A particle in a wavy disc with the harmonics 1, 5 and 6

A hard wall follows (ρ cos t, ρ sin t), with ρ = 1 + 0.15 cos t + 0.05 cos 5t − 0.05 cos 6t. Bound the lowest eigenvalue λ of the continuum −∇² inside.

Bounds, including those on the sums u and v, are rounded outwards (lower ones down, upper ones up). Percentages come from the printed bounds.

The area is 1.01375π, so Faber–Krahn gives λ ≥ 5.704. In polar coordinates, these two sums solve −∇²ψ = k²ψ exactly, for k = 2.35 and 2.48:

u = J₀(2.35r) + 0.35 J₁(2.35r) cos θ + 0.04 J₂(2.35r) cos 2θ − 0.02 J₃(2.35r) cos 3θ + 4.1 J₅(2.35r) cos 5θ − 20 J₆(2.35r) cos 6θ
v = J₀(2.48r) + 0.46 J₁(2.48r) cos θ + 0.03 J₂(2.48r) cos 2θ + 0.02 J₃(2.48r) cos 3θ − 0.46 J₄(2.48r) cos 4θ + 4.6 J₅(2.48r) cos 5θ − 14 J₆(2.48r) cos 6θ

Along the part of the wall that symmetry doesn't repeat, with each term rounded to four decimals and left out if that gives zero:

t | r | u on the wall | v on the wall
0° | 1.150 | −0.1436 + 0.1543 + 0.0188 − 0.0051 + 0.1127 − 0.1297 = 0.0074 | −0.2059 + 0.1804 + 0.0144 + 0.0056 − 0.0520 + 0.1597 − 0.1216 = −0.0194
15° | 1.158 | −0.1516 + 0.1471 + 0.0163 − 0.0036 + 0.0301 = 0.0383 | −0.2134 + 0.1713 + 0.0125 + 0.0040 − 0.0265 + 0.0425 = −0.0096
30° | 1.137 | −0.1295 + 0.1365 + 0.0093 − 0.0928 + 0.1216 = 0.0451 | −0.1927 + 0.1607 + 0.0072 + 0.0251 − 0.1315 + 0.1141 = −0.0171
45° | 1.071 | −0.0564 + 0.1220 + 0.0031 − 0.0582 = 0.0105 | −0.1224 + 0.1480 − 0.0035 + 0.0414 − 0.0828 = −0.0193
60° | 1.050 | −0.0321 + 0.0884 − 0.0088 + 0.0042 + 0.0377 − 0.0786 = 0.0108 | −0.0987 + 0.1080 − 0.0069 − 0.0047 + 0.0194 + 0.0537 − 0.0741 = −0.0033
75° | 1.087 | −0.0752 + 0.0438 − 0.0157 + 0.0032 + 0.0850 = 0.0411 | −0.1407 + 0.0527 − 0.0122 − 0.0036 − 0.0217 + 0.1209 = −0.0046
90° | 1.050 | −0.0321 − 0.0177 + 0.0786 = 0.0288 | −0.0987 − 0.0138 − 0.0388 + 0.0741 = −0.0772
105° | 0.913 | 0.1410 − 0.0510 − 0.0133 − 0.0022 − 0.0386 = 0.0359 | 0.0751 − 0.0650 − 0.0106 + 0.0025 − 0.0121 − 0.0554 = −0.0655
120° | 0.850 | 0.2253 − 0.1010 − 0.0070 − 0.0026 − 0.0143 − 0.0239 = 0.0765 | 0.1621 − 0.1305 − 0.0056 + 0.0029 + 0.0094 − 0.0207 − 0.0227 = −0.0051
135° | 0.929 | 0.1194 − 0.1382 − 0.0023 + 0.0307 = 0.0096 | 0.0530 − 0.1753 + 0.0026 + 0.0258 + 0.0440 = −0.0499
150° | 0.963 | 0.0751 − 0.1655 + 0.0081 + 0.0443 + 0.0486 = 0.0106 | 0.0081 − 0.2081 + 0.0064 + 0.0146 + 0.0634 + 0.0460 = −0.0696
165° | 0.842 | 0.2360 − 0.1954 + 0.0121 + 0.0018 − 0.0071 = 0.0474 | 0.1731 − 0.2530 + 0.0097 − 0.0020 − 0.0091 − 0.0102 = −0.0915
180° | 0.750 | 0.3618 − 0.2032 + 0.0119 + 0.0019 − 0.0159 − 0.0116 = 0.1449 | 0.3051 − 0.2676 + 0.0096 − 0.0021 − 0.0120 − 0.0231 − 0.0111 = −0.0012

A fine grid with a bound on the second derivative proves u ≥ 0.0065 and v ≤ −0.0012 on the whole wall. As v(0) = 1, a nodal domain of v lies inside, so λ ≤ 2.48² = 6.1504. If u were negative somewhere inside, that nodal domain would have the level 2.35², and so by Faber–Krahn an area of at least 1.047π. The area 1.01375π is too small. So u is positive, and by Barta λ ≥ 2.35² = 5.5225, which falls short of the first bound. Linear programs for the coefficients, which must leave a margin for the gaps in the grid, give:

highest order | lower | upper | gap/upper | time
0 | 4.3 | 10.3 | 58% | 0.2 s
1 | 5.04 | 6.58 | 23% | 0.5 s
2 | 5.08 | 6.51 | 22% | 0.4 s
4 | 5.11 | 6.42 | 20% | 0.5 s
7 | 5.70 | 6.03 | 5.5% | 0.8 s
11 | 5.73 | 6.00 | 4.5% | 1.0 s
17 | 5.81 | 5.93 | 2.0% | 1.2 s

The best lower bound, 5.81, beats Faber–Krahn by 1.9%.